The one-dimensional exponential model of Li₂²⁺

Four electrons on a continuous line repel by w(r) = exp(−r/3), in atomic units. Fixed nuclei of charges 3 and 3 at x = −0.5 and 0.5 attract each with v(x) = −3 exp(−|x + 0.5|/3) − 3 exp(−|x − 0.5|/3). E is the lowest singlet, and E′ the lowest triplet. Nuclear repulsion is not included.

Bounds, including those on v, orbital energies and Onsager's cost, are rounded outwards (lower ones down, upper ones up). Gaps and the percentage recovered come from the printed numbers.

Cutting the line at ±9 with Neumann conditions can only lower E, and v ≥ −0.303 outside. With one, two, three or four electrons out there, their repulsion dropped and the rest bounded as below, the energy is at least −10.572 − 0.303 = −10.875, −8.363 − 2 × 0.303 = −8.969, −4.573 − 3 × 0.303 = −5.482 or −4 × 0.303 = −1.212. So a lower bound for |x| < 9 holds on the whole line, up to −10.875.

At the nuclei, v(0.5) = −3 exp(−1/3) − 3 = −5.150. Inside the cuts, orbitals 1 to 4 have energies of at least −4.573, −3.468, −2.619, −2.025. Dropping w gives E ≥ −2 × 4.573 − 2 × 3.468 = −16.082.

Onsager: w is positive definite, so the four electrons with countercharges 1.6 and 1.6 at −0.5 and 0.5 have energy ≥ 0, self-terms included. In place of their repulsion, v becomes −1.4 exp(−|x + 0.5|/3) − 1.4 exp(−|x − 0.5|/3), at a cost of ½(4 + 1.6² + 1.6²)w(0) + 2.56w(1) ≤ 6.395. The new levels inside the cuts give E ≥ −2 × 2.019 − 2 × 1.340 − 6.395 = −13.113, recovering 76% of w's effect (about 3.91).

A preliminary trial state gives E ≤ −12.16. Bazley's inequality w ≥ P[P(w + c)⁻¹P]⁻¹P − c holds for any projection P and shift c > 0. If P keeps the orbital products with energy under the cutoff −12.16 + 6c, all others stay at or above −12.16, and a finite matrix gives the bound. Projected singly, the pairs in the orbitals (1,1,2,2), even or odd under exchange, would trade means for harmonic means:
pair | number | ⟨w⟩ | 1/⟨1/(w + 0.2)⟩ − 0.2
(1,1) even | 1 | 0.791 | 0.769
(1,2) odd | 3 | 0.688 − 0.082 ≈ 0.606 | 0.584
(1,2) even | 1 | 0.688 + 0.082 ≈ 0.770 | 0.743
(2,2) even | 1 | 0.655 | 0.599
First order is about −16.082 + 0.791 + 3 × 0.606 + 0.770 + 0.655 ≈ −12.048. The cutoff −10.96 keeps 78 singlets and gives −12.176. The best trial state's main configurations in the first eight orbitals have these uncertified weights.
orbitals | energy | in that matrix's lowest state | in the best trial state
(1,1,2,2) | −2 × 4.573 − 2 × 3.468 = −16.082 | 0.9064 | 0.9047
(1,1,2,4) | −2 × 4.573 − 3.468 − 2.025 = −14.639 | 0.0662 | 0.0672
(1,2,2,3) | −4.573 − 2 × 3.468 − 2.619 = −14.128 | 0.0193 | 0.0196
(1,1,3,3) | −2 × 4.573 − 2 × 2.619 = −14.384 | 0.0075 | 0.0076
(1,1,4,4) | −2 × 4.573 − 2 × 2.025 = −13.196 | 0.0003 | 0.0003
all others | – | 0.0003 | 0.0006

Rayleigh–Ritz with walls at ±9 gives upper bounds, and gaps are relative to w's effect, 3.91.
c | cutoff | Neumann states | lower | upper | gap | time
0.2 | −10.96 | 78 | −12.1757 | −12.1695 | 0.16% | 0.12 s
0.5 | −9.16 | 252 | −12.1725 | −12.1698 | 0.069% | 0.23 s
1 | −6.16 | 1133 | −12.17100 | −12.17005 | 0.024% | 1.5 s
With fewer states, Neumann cuts at ±2 give −12.645 inside but only −14.694 outside, and walls there give −11.209. Neumann cuts at ±4 give −12.182 inside and −12.178 outside, and walls there give −12.160. Altogether −12.17100 ≤ E ≤ −12.17005.

The same method encloses the other state.
state | bound without w (inside the cuts) | main orbitals and weight | lower | upper | minus E
lowest triplet | −15.233 | (1,1,2,3), 86% | −11.6821 | −11.6807 | [0.48795, 0.49030]

Moving the two nuclei gives:
distance | nuclear repulsion | that plus E | E′ − E
0.5 | 9w(0.5) = 7.6183 | [−4.8053, −4.8034] | [0.4382, 0.4415]
1 | 9w(1) = 6.448782 | [−5.72222, −5.72126] | [0.48795, 0.49030]
1.5 | 9w(1.5) = 5.4588 | [−6.3589, −6.3573] | [0.5319, 0.5355]
2.5 | 9w(2.5) = 3.9114 | [−7.0419, −7.0398] | [0.5576, 0.5625]
The total falls at each step outwards.